CH⁶⁺ at a bond length of 3, lowest π state: a moment bootstrap for the energy, and which identities to add

An electron moves around two fixed nuclei on the z axis: A, of charge 6, at z = −1.5, and B, of charge 1, at z = 1.5. Its distances are a from A and b from B. E is the lowest level with angular momentum 1 about the z axis. In atomic units, without the constant Coulomb energy between A and B,
  H = −∇²/2 + V, with V = −6/a − 1/b.
A large variational calculation gives E ≈ −4.82784 (computed), and the continuum for this symmetry starts at 0. The task is to prove a lower bound without a basis set.

Use the prolate spheroidal coordinates λ = (a + b)/3 and μ = (a − b)/3, and let p = λ² − μ², so that λ ≥ 1, −1 ≤ μ ≤ 1 and V = 10μ/(3p) − 14λ/(3p). The lowest state is unique and has no nodes beyond those that its symmetry forces, so it is χ times a function of λ and μ, where χ = x + iy. As ∇²χ = 0, ∇²(χf) = χΔf, where Δf = ∇²f + 2∇χ·∇f/χ. Then
  |∇λ|² = 4(λ² − 1)/(9p), |∇μ|² = 4(1 − μ²)/(9p), ∇λ·∇μ = 0, Δλ = 16λ/(9p), Δμ = −16μ/(9p).

Let ψ be the lowest state, ⟨X⟩ the mean of X with weight |ψ|², and g = ∇ ln(ψ/χ). For any function f, ⟨f(H − E)⟩ = 0, which after integrating by parts reads
  ⟨f|g|²/2 + f(V − E) − Δf/4⟩ = 0.
For any vector field Y, integrating by parts gives
  ⟨Y·g + div Y/2⟩ = 0,
where div includes the weight |χ|², so that div(h∇v) = ∇h·∇v + hΔv. Here Y and ∇f must stay bounded near the charges, have no jumps, and grow at most like a power, so that no boundary term is left. The bootstrap keeps a few of these identities, forgets that they come from a wave function, and allows any probability distribution of the configuration and of g that satisfies them. The bound is the lowest energy of any allowed distribution. An identity that this distribution already satisfies can't improve it alone. One that it violates may not either, if other distributions tie with it. To prove a bound, add the identities with multipliers, so that f and Y become sums. Completing the square in g gives
  ⟨f(V − E) − Δf/4 + div Y/2 − |Y|²/(2f)⟩ ≤ 0, provided that f ≥ 0.
So if the function in these brackets is nowhere negative with E₀ in place of E, then (E − E₀)⟨f⟩ ≥ 0, and E ≥ E₀. “Proved” means that this was verified rigorously for all configurations by Bernstein subdivision. Proved bounds are rounded down, and the gaps and their percentages come from the bounds and E as printed. Limits are for ε → 0⁺, and a vanishing probability can still add to a mean that is large there. The distributions are rounded, so they meet even the kept identities only to within about 3% of their terms.

Each round scans a list of 17 simple identities for single additions, taking each f with its matching Y. It also looks for groups, by adding all the identities up to some degree and, if they gain, dropping the least useful in turn. It sets aside additions that gain too little, are numerically doubtful, or would bring more than 6 new identities or 17 in all. Of the rest it keeps the one with the largest estimate of ln(old gap/new gap)/(n + 1), even if another has a better bound. Here n is the number of identities added, and the gap is to the computed E. Any other additions shown are picked afterwards, and only if their bounds are worse and don't nearly tie. The tests on the distributions also come afterwards, and play no part in the choice.

Start with (1) and (2):
  (1) f = 1: ⟨|g|²⟩/2 + 10⟨μ/p⟩/3 − 14⟨λ/p⟩/3 − E = 0.
  (2) Y = ∇λ: ⟨∇λ·g⟩ + 8⟨λ/p⟩/9 = 0.
With f = 1 and Y = 9∇λ, E ≥ −18 is proved, which leaves a gap of 13 to the computed E.
The allowed distribution with the lowest energy is about this one (computed), which no wave function has:
  probability 1 at λ = 1/ε + 1, μ = 0 (far away, in the midplane), with g = −9∇λ
  probability 9ε at λ = 1, μ = ε − 1 (at A), with g = −9∇λ

Round 1. Some of the candidate identities, tested on this distribution with E = −18:
  (3) f = μ: ⟨μ|g|²⟩/2 + 4⟨μ/p⟩/9 − 14⟨λμ/p⟩/3 + 10⟨μ²/p⟩/3 − E⟨μ⟩ = 0.
    Here the left side is 0 − 2.0 + 21.0 + 15.0 + 0 ≈ 34.0.
  (4) Y = μ∇λ: ⟨μ∇λ·g⟩ + 8⟨λμ/p⟩/9 = 0.
    Here the left side is 0 − 4.00 ≈ −4.00.
  (5) Y = μ∇μ: ⟨μ∇μ·g⟩ + 2⟨1/p⟩/9 − 10⟨μ²/p⟩/9 = 0.
    Here the left side is 0 + 1.00 − 5.00 ≈ −4.00.
  (6) Y = ∇μ: ⟨∇μ·g⟩ − 8⟨μ/p⟩/9 = 0.
    Here the left side is 0 + 4.00 ≈ 4.00.
Adding identities to those kept so far would give (computed):
  (3) and (4): E ≥ −17.05
  (5): E ≥ −5.30
  (6): E ≥ −6.12
  (5) and (6): E ≥ −4.89
Keep (5) and (6). With f = 1 and Y = 4.57∇λ + (3.8 − 0.75μ)∇μ, E ≥ −4.894 is proved, which leaves a gap of 0.066.
The allowed distribution with the lowest energy is about this one (computed), which no wave function has:
  probability 0.972 at λ = 1.242, μ = −0.81 (0.65 from A), with g = −4.57∇λ − 4.41∇μ
  probability 0.028 at λ = 1.24, μ = 1 (on the axis, 0.36 from B), with g = −4.57∇λ − 3.05∇μ

Round 2. Some of the candidate identities, tested on this distribution with E = −4.894:
  (7) f = λ: ⟨λ|g|²⟩/2 − 4⟨λ/p⟩/9 − 14⟨λ²/p⟩/3 + 10⟨λμ/p⟩/3 − E⟨λ⟩ = 0.
    Here the left side is 5.61 − 0.63 − 8.27 − 3.46 + 6.08 ≈ −0.67.
  (8) Y = λ∇λ: ⟨λ∇λ·g⟩ + 10⟨λ²/p⟩/9 − 2⟨1/p⟩/9 = 0.
    Here the left side is −1.57 + 1.97 − 0.26 ≈ 0.14.
  (4) as above.
    Here the left side is 0.922 − 0.923 ≈ −0.001.
  (9) Y = μ²∇μ: ⟨μ²∇μ·g⟩ + 4⟨μ/p⟩/9 − 4⟨μ³/p⟩/3 = 0.
    Here the left side is −0.485 − 0.372 + 0.708 ≈ −0.149.
Adding identities to those kept so far would give (computed):
  (7) and (8): no gain (meaning under about 1% of what is left to gain)
  (4): no gain
  (9): E ≥ −4.843
Keep (9). With f = 1 and Y = 4.545∇λ + (4.082 − 0.73μ − 0.34μ²)∇μ, E ≥ −4.8433 is proved, which leaves a gap of 0.015.
The allowed distribution with the lowest energy is about this one (computed), which no wave function has:
  probability 0.836 at λ = 1.244, μ = −0.72 (0.79 from A), with g = −4.55∇λ − 4.43∇μ
  probability 0.16 at λ = 1.24, μ = −1 (on the axis, 0.36 from A), with g = −4.55∇λ − 4.47∇μ
  probability 0.004 at λ = 1.24, μ = 1 (on the axis, 0.36 from B), with g = −4.55∇λ − 3.01∇μ

Round 3. Some of the candidate identities, tested on this distribution with E = −4.8433:
  (7) as above.
    Here the left side is 5.60 − 0.62 − 8.06 − 3.62 + 6.02 ≈ −0.68.
  (8) as above.
    Here the left side is −1.53 + 1.92 − 0.25 ≈ 0.14.
  (3) as above.
    Here the left side is −3.42 − 0.39 + 5.07 + 2.42 − 3.67 ≈ 0.01.
  (4) as above.
    Here the left side is 0.963 − 0.967 ≈ −0.004.
  (10) f = λ²: ⟨λ²|g|²⟩/2 + 2⟨1/p⟩/9 − 10⟨λ²/p⟩/9 − 14⟨λ³/p⟩/3 + 10⟨λ²μ/p⟩/3 − E⟨λ²⟩ = 0.
    Here the left side is 7.0 + 0.2 − 1.9 − 10.0 − 4.5 + 7.5 ≈ −1.7.
  (11) Y = λ²∇μ: ⟨λ²∇μ·g⟩ − 8⟨λ²μ/p⟩/9 = 0.
    Here the left side is −1.19 + 1.20 ≈ 0.01.
  (12) f = λμ: ⟨λμ|g|²⟩/2 + 10⟨λμ²/p⟩/3 − 14⟨λ²μ/p⟩/3 − E⟨λμ⟩ = 0.
    Here the left side is −4.25 + 3.01 + 6.31 − 4.56 ≈ 0.51.
  (13) Y = λμ∇λ: ⟨λμ∇λ·g⟩ + 10⟨λ²μ/p⟩/9 − 2⟨μ/p⟩/9 = 0.
    Here the left side is 1.20 − 1.50 + 0.19 ≈ −0.11.
Adding identities to those kept so far would give (computed):
  (7) and (8): no gain
  (3) and (4): E ≥ −4.8403
  (3), (4), (8), (10) and (11): E ≥ −4.8332
  (12) and (13): no gain
  (4): no gain
Keep (3), (4), (8), (10) and (11). Leaving one of them out would give, for example (computed):
  (3), (4), (8) and (10) alone: E ≥ −4.8359
  (3), (4), (10) and (11) alone: E ≥ −4.8403
With f = 1 − 0.437μ + 0.0076λ² and Y = (4.391 + 0.166λ − 2μ)∇λ + (3.9754 − 2.381μ + 0.04λ² − 0.16μ²)∇μ, E ≥ −4.8334 is proved, which leaves a gap of 0.0056.
One more round was tried, but did not end in a better proved bound.

With 10 identities, the gap is 0.042% of the first one, and 0.12% of the binding energy.